Quantum Max Cut on a tree with 7 vertices

On 7 qubits, hᵢⱼ = (1 − SWAPᵢⱼ)/2 projects on a singlet. Bound the top eigenvalue λ of Σ hᵢⱼ over the 6 edges 1–2, 2–3, 2–6, 4–5, 5–6, 5–7.

Bounds are rounded outwards (lower ones down, upper ones up). Percentages come from the printed bounds, and the share of λ that the matching achieves is rounded down.

Any state's score bounds λ from below. A maximum cut, {1,3,4,6,7} | {2,5}, takes every edge, and scores 6/2 as a product state. Singlets on the matching 2–6, 5–7 leave 1/4 on the other edges, and score 2 + 4/4 = 3.

From above, a star of d edges has Σh ≤ (d+1)/2, so the positive parts of 2⟨h⟩ − 1 form a fractional matching. Its dual, yᵢ + yⱼ ≥ 1 with y = 1 on {2,5} (0 elsewhere), gives λ ≤ (6 + 2)/2 = 4.

Squares of Hermitian operators are nonnegative, and expand by h² = h and {hᵢⱼ, hᵢₖ} = (hᵢⱼ + hᵢₖ − hⱼₖ)/2. Images are under the 8 symmetries generated by (4 7), (1 3) and (1 4)(2 5)(3 7).
  (2 − (h₁₂ + h₂₃ + h₂₆))² = 4 − 2(h₁₂ + h₂₃ + h₂₆) − 0.5(h₁₃ + h₁₆ + h₃₆), weight 1, 2 images
The weighted sum is ≥ 0, with constant 2×4 = 8. Dropping non-edges, each coefficient of −h should reach 2:
  1–2, 2–3, 4–5, 5–7: 2
  2–6, 5–6: 2
So λ ≤ 8/2 = 4.

Diagonalization certifies 3.95405 ≤ λ ≤ 3.95406. Measured from the lower end, the stars are 1.2% off and these squares 1.2%. At level k of a hierarchy, a semidefinite program finds the best sum of squares of degree-k polynomials in Paulis or swaps:
  Pauli level 1 (7 moments): λ ≤ 6.0001, 52% off
  swap level 1 (30 moments): λ ≤ 3.9659, 0.30% off
  Pauli level 2 (30 moments): λ ≤ 3.9586, 0.12% off
  swap level 2 (50 moments, 0.2 s): λ ≤ 3.95406, <0.001% off

Uncertified ⟨h⟩ at swap level 1 (in brackets, the top eigenstate), for one edge of each symmetry class: 0.69 (0.69) on 1–2, 0.61 (0.60) on 2–6.

Total spin 7/2 scores 0. For each lower total spin S, the top eigenvalue, and its bound from swap level 1 with ⟨hS²⟩ = S(S+1)⟨h⟩ imposed:
  S = 5/2, irrep [6,1], dimension 7 − 1 = 6: x/2 ≈ 2.207, where x² − 6x + 7 = 0; bound 2.208
  S = 3/2, irrep [5,2], dimension 21 − 7 = 14: x/2 ≈ 3.954, where x⁴ − 16x³ + 82x² − 150x + 60 = 0; bound 3.966
  S = 1/2, irrep [4,3], dimension 35 − 21 = 14: x/2 ≈ 3.773, where x³ − 13x² + 45x − 29 = 0; bound 3.827
Only S = 3/2 has a bound reaching λ.

By the printed squares alone, the matching achieves 3/4 ≥ 75.0% of λ.